Casimir bounds for Fe₈ as a sulfide-bridged doubly bridged double cubane

All 8 sites are Fe³⁺ (s = 5/2). H = Σ J Sᵢ·Sⱼ over 14 bonds (model values, cm⁻¹):
J = 400 on 4–5
J = 300 on 1–2, 1–3, 1–4, 2–3, 2–4, 3–4, 3–6, 5–6, 5–7, 5–8, 6–7, 6–8, 7–8
Bound E₀, the lowest of its 1,679,616 energies, by splitting H into solvable pieces.

Bounds are rounded outwards (lower ones down, upper ones up). Gaps, the slack and its shares come from the printed numbers.

If H is a sum of pieces, E₀ is at least the sum of their lowest eigenvalues. S(A) sums the spins on the sites A, so S(A)² = Σ s(s+1) + 2Σ Sᵢ·Sⱼ. Two such spins of sizes a and b, coupled to c (written a ⊗ b → c), have S(A)·S(B) = [c(c+1) − a(a+1) − b(b+1)]/2. Images are under the 8 symmetries generated by (7 8), (1 2) and (1 7)(2 8)(3 6)(4 5).

Minimizing each bond, E₀ ≥ −13×300×(5/2)×(5/2 + 1) − 400×(5/2)×(5/2 + 1) = −37625. That would need S₃·S(1,2,4,6) = −4×8.75 = −35, below its minimum −27.5.

A star is a site with some of its neighbours. A linear program shares the couplings among stars:
  150 S₃·S(1,2,4,6) ≥ −150×(5/2)×(10 + 1) = −4125; likewise S₆·S(3,5,7,8)
  150 S₄·S(1,2,3,5) ≥ −150×(5/2)×(10 + 1) = −4125; likewise S₅·S(4,6,7,8)
  150 S₁·S(2,3,4) ≥ −150×(5/2)×(15/2 + 1) = −3187.5; likewise S₂·S(1,3,4), S₇·S(5,6,8) and S₈·S(5,6,7)
  100 S₄·S₅ ≥ −100×(5/2)×(5/2 + 1) = −875
Pairs in several pieces get their full J: 2×150 = 300 on 1–2, 1–3, 1–4, 3–4, 3–6; 2×150 + 100 = 400 on 4–5 (and pairs equivalent by symmetry). So E₀ ≥ −2×4125 − 2×4125 − 4×3187.5 − 875 = −30125. No weights do better: ⟨Sᵢ·Sⱼ⟩ = −8.75 on 1–2, 3–6, 4–5, 7–8; −6.25 on 1–3, 1–4, 2–3, 2–4, 3–4, 5–6, 5–7, 5–8, 6–7, 6–8 obeys all such inequalities at this energy. But it makes S(1,2,3,4)² = 35 + 2×(−8.75 − 5×6.25) = −45, below its minimum 0.

Adding triangles and tetrahedra:
  150 S(1,2,3,4)² ≥ 0; likewise S(5,6,7,8)²
  300 S₃·S₆ ≥ −300×(5/2)×(5/2 + 1) = −2625
  400 S₄·S₅ ≥ −400×(5/2)×(5/2 + 1) = −3500
Subtract the squares' s(s+1) terms, 1200×8.75 = 10500. So E₀ ≥ −2625 − 3500 − 10500 = −16625. Bicliques such as S(1,2)·S(3,4) gain nothing.

S(A)², S(B)² and S(A)·S(B) commute, so mixed pieces are solvable too, bonded or not:
  100 S₃·S(1,2,4,6) + 25 S(1,2,4,6)² is least at 5/2 ⊗ 5 → 5/2: 100×(−15) + 25×30 = −750 [2 images]
  200 S₄·S(1,2,3,5) + 50 S(1,2,3,5)² is least at 5/2 ⊗ 5 → 5/2: 200×(−15) + 50×30 = −1500 [2 images]
  −50 S₃·S(5,7,8) + 25 S(5,7,8)² is least at 5/2 ⊗ 5/2 → 5: −50×6.25 + 25×8.75 = −93.75 [2 images]
  −100 S₄·S(6,7,8) + 50 S(6,7,8)² is least at 5/2 ⊗ 5/2 → 5: −100×6.25 + 50×8.75 = −187.5 [2 images]
  100 S₃·S₆ ≥ −100×(5/2)×(5/2 + 1) = −875
Pairs in several pieces get their full J: 2×100 + 2×50 = 300 on 1–2; 3×100 = 300 on 1–3, 3–6; 200 + 2×50 = 300 on 1–4; 100 − 100 = 0 on 1–5; 50 − 50 = 0 on 1–6; 200 + 100 = 300 on 3–4; 100 + 50 − 50 − 100 = 0 on 3–5; 2×200 = 400 on 4–5 (and pairs equivalent by symmetry). Subtract the squares' s(s+1) terms, 1050×8.75 = 9187.5. So E₀ ≥ −2×750 − 2×1500 − 2×93.75 − 2×187.5 − 875 − 9187.5 = −15125.

Any state's mean energy bounds E₀ from above. A collinear state with 2, 3, 5, 7 down frustrates 1–4, 2–3, 5–7, 6–8 and gives −2500 − 9×1875 + 4×1875 = −11875. In a coupled state Sᵢ acts as gᵢS(A) (projection theorem), with g = 1 at first. Joining A to B adds the energy K times the product S(A)·S(B), where K = Σ J gᵢgⱼ over the bonds between them:
  Align S(3,5) to 5: g = 1/2.
  Align S(4,6) to 5: g = 1/2.
  S₇ with S₈, 5/2 ⊗ 5/2 → 0: product (0 − 8.75 − 8.75)/2 = −8.75, K = 300, energy −2625.
  S₁ with S₂, 5/2 ⊗ 5/2 → 0: product (0 − 8.75 − 8.75)/2 = −8.75, K = 300, energy −2625.
  S(3,5) with S(4,6), 5 ⊗ 5 → 0: product (0 − 30 − 30)/2 = −30, K = 3×300×(1/2)×(1/2) + 400×(1/2)×(1/2) = 325, energy −9750.
So E₀ ≤ −2×2625 − 9750 = −15000, with S = 0.

method | certified E₀ | relative gap to −15005.88
14 bonds | ≥ −37625 | 151%
+ 60 stars | ≥ −30125 | 101%
+ 10 triangles and tetrahedra | ≥ −16625 | 11%
+ 7 bicliques | ≥ −16625 | 11%
9 pieces as above | ≥ −15125 | 0.79%
SDP, ⟨O†O⟩ ≥ 0 for O linear in the spins (10 moments, <0.1 s) | ≥ −16626 | 11%
SDP, O quadratic (109 moments, <0.1 s) | ≥ −15006.70 | 0.0055%
collinear | ≤ −11875 | 21%
coupled | ≤ −15000 | 0.039%
matrix-product state (6 multiplets kept, S = 0, 1 s) | ≤ −15005.88 | 0

Uncertified ⟨Sᵢ·Sⱼ⟩, averaged over images, in the matrix-product state (coupled state in brackets): −8.75 (−8.75) on 1–2, 0.00 (0.00) on 1–3, 0.00 (0.00) on 1–4, −7.38 (−7.50) on 3–4, −7.61 (−7.50) on 3–6, −7.61 (−7.50) on 4–5. The last split's slack, −15005.88 + 15125 = 119.12, divides among its pieces by how far their means in that state (from unrounded correlations) exceed their minima:
piece | mean | minimum | share with images
100 S₃·S₆ | −761.3 | −875 | 95%
200 S₄·S(1,2,3,5) + 50 S(1,2,3,5)² | −1499.09 | −1500 | 2%
−100 S₄·S(6,7,8) + 50 S(6,7,8)² | −186.59 | −187.5 | 2%
100 S₃·S(1,2,4,6) + 25 S(1,2,4,6)² | −749.55 | −750 | 1%
−50 S₃·S(5,7,8) + 25 S(5,7,8)² | −93.30 | −93.75 | 1%
Rounding makes the shares total 101%.